Lower bounds from smaller clusters, for charges (+2, −2, +3, −1, −2) of masses (10, 2, 1.5, 1, 1)

Five point charges move in continuous three-dimensional space, with H = Σ pᵢ²/2mᵢ + Σᵢ<ⱼ qᵢqⱼ/rᵢⱼ and ħ = 1. Particles 1 to 5 have charges +2, −2, +3, −1, −2 and masses 10, 2, 1.5, 1, 1. E is the bottom of the spectrum, at zero total momentum. Labels such as 12 name groups of particles. Bound E by splitting H.

Bounds are rounded outwards (lower ones down, upper ones up). Gaps, and percentages of them, come from the printed numbers.

If H is split into pieces, E is at least the sum of their ground energies. An attraction −g/r with kinetic energy νk²/2, where the momentum k is conjugate to the separation, has the ground energy −g²/(2ν). An isolated pair has ν = 1/mᵢ + 1/mⱼ:
attracting pairs | g | ν | energy alone
12 | 4 | 0.6 | −40/3
14 | 2 | 1.1 | −20/11
15 | 4 | 1.1 | −80/11
23 | 6 | 7/6 | −108/7
34 | 3 | 5/3 | −2.7
35 | 6 | 5/3 | −10.8

Drop the repulsions (13, 24, 25, 45) and divide each particle's kinetic energy equally among its attractions. Rounded down, the pairs get ν₁₂ = 0.2833; ν₁₄ = ν₁₅ = 8/15; ν₂₃ = 0.4722; ν₃₄ = ν₃₅ = 13/18, so E ≥ −½[16/0.2833 + 4/(8/15) + 16/(8/15) + 36/0.4722 + 9/(13/18) + 36/(13/18)] ≥ −116.262. Better, particle 1 gives 0.62 to 12 and 0.38 to 15; 2 gives 0.78 to 12 and 0.22 to 23; 3 gives 0.86 to 23 and 0.14 to 35; 4 gives 0.4 to 14 and 0.6 to 34; 5 gives 0.42 to 15 and 0.58 to 35. Then ν₁₂ = 0.452; ν₁₄ = 0.4; ν₁₅ = 0.458; ν₂₃ = 0.6833; ν₃₄ = 0.6; ν₃₅ = 0.6733, and E ≥ −½[16/0.452 + 4/0.4 + 16/0.458 + 36/0.6833 + 9/0.6 + 36/0.6733] ≥ −100.744.

At zero total momentum p₁ can be eliminated, and any combination Σcₙpₙ with cⱼ − cᵢ = 1 (and c₁ = 0) is conjugate to the separation of i and j. A semidefinite program picks
k₁₂ = p₂ + 0.47p₃ + 0.25p₄ + 0.26p₅, ν₁₂ = 0.471
k₁₄ = 0.05p₂ + 0.09p₃ + p₄ + 0.06p₅, ν₁₄ = 0.511
k₁₅ = 0.13p₂ + 0.28p₃ + 0.15p₄ + p₅, ν₁₅ = 0.653
k₂₃ = −0.34p₂ + 0.66p₃ + 0.12p₄ + 0.18p₅, ν₂₃ = 0.883
k₃₄ = −0.04p₂ − 0.2p₃ + 0.8p₄ − 0.05p₅, ν₃₄ = 0.816
k₃₅ = −0.09p₂ − 0.41p₃ − 0.07p₄ + 0.59p₅, ν₃₅ = 1.08
To three decimals, Σνk² is 0.595p₂² + 0.758p₃² + 1.095p₄² + 1.093p₅² + 0.191p₂·p₃ + 0.201p₂·p₄ + 0.198p₂·p₅ + 0.198p₃·p₄ + 0.19p₃·p₅ + 0.202p₄·p₅, and twice the kinetic energy is 0.6p₂² + 0.767p₃² + 1.1p₄² + 1.1p₅² + 0.2p₂·p₃ + 0.2p₂·p₄ + 0.2p₂·p₅ + 0.2p₃·p₄ + 0.2p₃·p₅ + 0.2p₄·p₅. Unrounded, the latter minus the former is positive semidefinite. So E ≥ −½[16/0.471 + 4/0.511 + 16/0.653 + 36/0.883 + 9/0.816 + 36/1.08] ≥ −75.717.

A triple can also keep part of a repulsion. Each takes a positive part of the kinetic form, which fixes its three ν (rounded here, with their shares of the isolated values; the rest of each is spent in triples that lack that pair). Its energy is at least inf (hφ)/φ for its Hamiltonian h and any φ > 0 (Barta). Here log φ is a polynomial of 255 terms in compactified distances, and Bernstein expansions verify the infimum. With optimized shares:
124: potential −0.44/r₁₂ − 1.06/r₁₄ + 0.78/r₂₄, with ν₁₂ = 0.06340 (11%), ν₁₄ = 0.32406 (29%), ν₂₄ = 0.20273 (14%). Its pair 14 alone would have −1.734, and the triple is above −1.7463.
125: potential −0.88/r₁₂ − 1.16/r₁₅ + 1.2/r₂₅, with ν₁₂ = 0.1260 (21%), ν₁₅ = 0.2183 (20%), ν₂₅ = 0.0392 (2.6%). Its pair 15 alone would have −3.082, and the triple is above −3.1111.
145: potential −0.82/r₁₄ − 0.52/r₁₅ + 0.7/r₄₅, with ν₁₄ = 0.2615 (24%), ν₁₅ = 0.1128 (10%), ν₄₅ = 0.1661 (8.3%). Its pair 14 alone would have −1.286, and the triple is above −1.2972.
123: potential −2.68/r₁₂ − 3.12/r₂₃ + 3.42/r₁₃, with ν₁₂ = 0.3956 (66%), ν₂₃ = 0.5358 (46%), ν₁₃ = 0.0475 (6.2%). Its pair 23 alone would have −9.084, and the triple is above −9.1621.
234: potential −0.72/r₂₃ − 1.47/r₃₄ + 1.22/r₂₄, with ν₂₃ = 0.1457 (12%), ν₃₄ = 0.5325 (32%), ν₂₄ = 0.1469 (9.8%). Its pair 34 alone would have −2.029, and the triple is above −2.0470.
235: potential −2.16/r₂₃ − 2.52/r₃₅ + 2.8/r₂₅, with ν₂₃ = 0.4279 (37%), ν₃₅ = 0.5825 (35%), ν₂₅ = 0.0321 (2.1%). Its pair 35 alone would have −5.451, and the triple is above −5.4961.
345: potential −1.41/r₃₄ − 0.96/r₃₅ + 1.3/r₄₅, with ν₃₄ = 0.4743 (28%), ν₃₅ = 0.2332 (14%), ν₄₅ = 0.1399 (7.0%). Its pair 34 alone would have −2.096, and the triple is above −2.1127.
134: potential −0.12/r₁₄ − 0.12/r₃₄ + 0.06/r₁₃, with ν₁₄ = 0.07205 (6.6%), ν₃₄ = 0.07654 (4.6%), ν₁₃ = 0.00007 (0.0091%). Its pair 14 alone would have −0.09993, and the triple is above −0.1855.
135: potential −2.32/r₁₅ − 2.52/r₃₅ + 2.52/r₁₃, with ν₁₅ = 0.6407 (58%), ν₃₅ = 0.7162 (43%), ν₁₃ = 0.0101 (1.3%). Its pair 35 alone would have −4.433, and the triple is above −4.9094.
So E ≥ −1.7463 − 3.1111 − 1.2972 − 9.1621 − 2.0470 − 5.4961 − 2.1127 − 0.1855 − 4.9094 ≥ −30.068.

From above, 300 correlated Gaussians give E ≤ −24.897, in ball arithmetic. Relative to that energy:
pieces | E ≥ | gap | seconds
pairs, equal shares | −116.262 | 367% | –
pairs, tuned shares | −100.744 | 305% | –
pairs, mixed momenta | −75.717 | 204% | 0.04
triples | −30.068 | 21% | 200
Thus −30.068 ≤ E ≤ −24.897, from the row for triples. Triples close 90% of the gap that pairs leave.

The rest is uncertified. The triples' own trial energies add up to −29.834, so up to about 4.5% of their gap comes from bounding them, and the rest from the splitting. With the repulsions dropped, the best triples would give about −72.8. In the Gaussian state the repulsion is 11.3 (13), 1.92 (24), 7.52 (25) and 1.87 (45), or 44% of the pairs' gap of 50.820. Each triple's mean in that state exceeds its bound. The last column is the loss, relative to |E|, of the best splitting without that triple and its copies.
triple | mean | excess, over all copies | loss without it
124 | −1.4891 | 0.2572 | 1.6%
125 | −2.5939 | 0.5172 | 5.5%
145 | −0.7203 | 0.5769 | 0.95%
123 | −8.6809 | 0.4812 | 35%
234 | −1.3214 | 0.7256 | 3.7%
235 | −4.2636 | 1.2325 | 20%
345 | −1.7306 | 0.3821 | 3.9%
134 | −0.0851 | 0.1004 | under 0.5%
135 | −4.0125 | 0.8969 | 18%

The relaxations' optimal ⟨1/r⟩, beside the Gaussian state's:
pairs | coupling | pairs' optimum | triples' optimum | Gaussians
12 | −4 | 8.49 | 4.8 | 5.59
13 | +6 | dropped | 1.6 | 1.89
14 | −2 | 3.91 | 1.9 | 1.00
15 | −4 | 6.13 | 2.9 | 2.24
23 | −6 | 6.80 | 3.4 | 2.73
24 | +2 | dropped | 0.92 | 0.962
25 | +4 | dropped | 1.2 | 1.88
34 | −3 | 3.68 | 1.8 | 1.04
35 | −6 | 5.56 | 2.8 | 3.27
45 | +2 | dropped | 0.80 | 0.936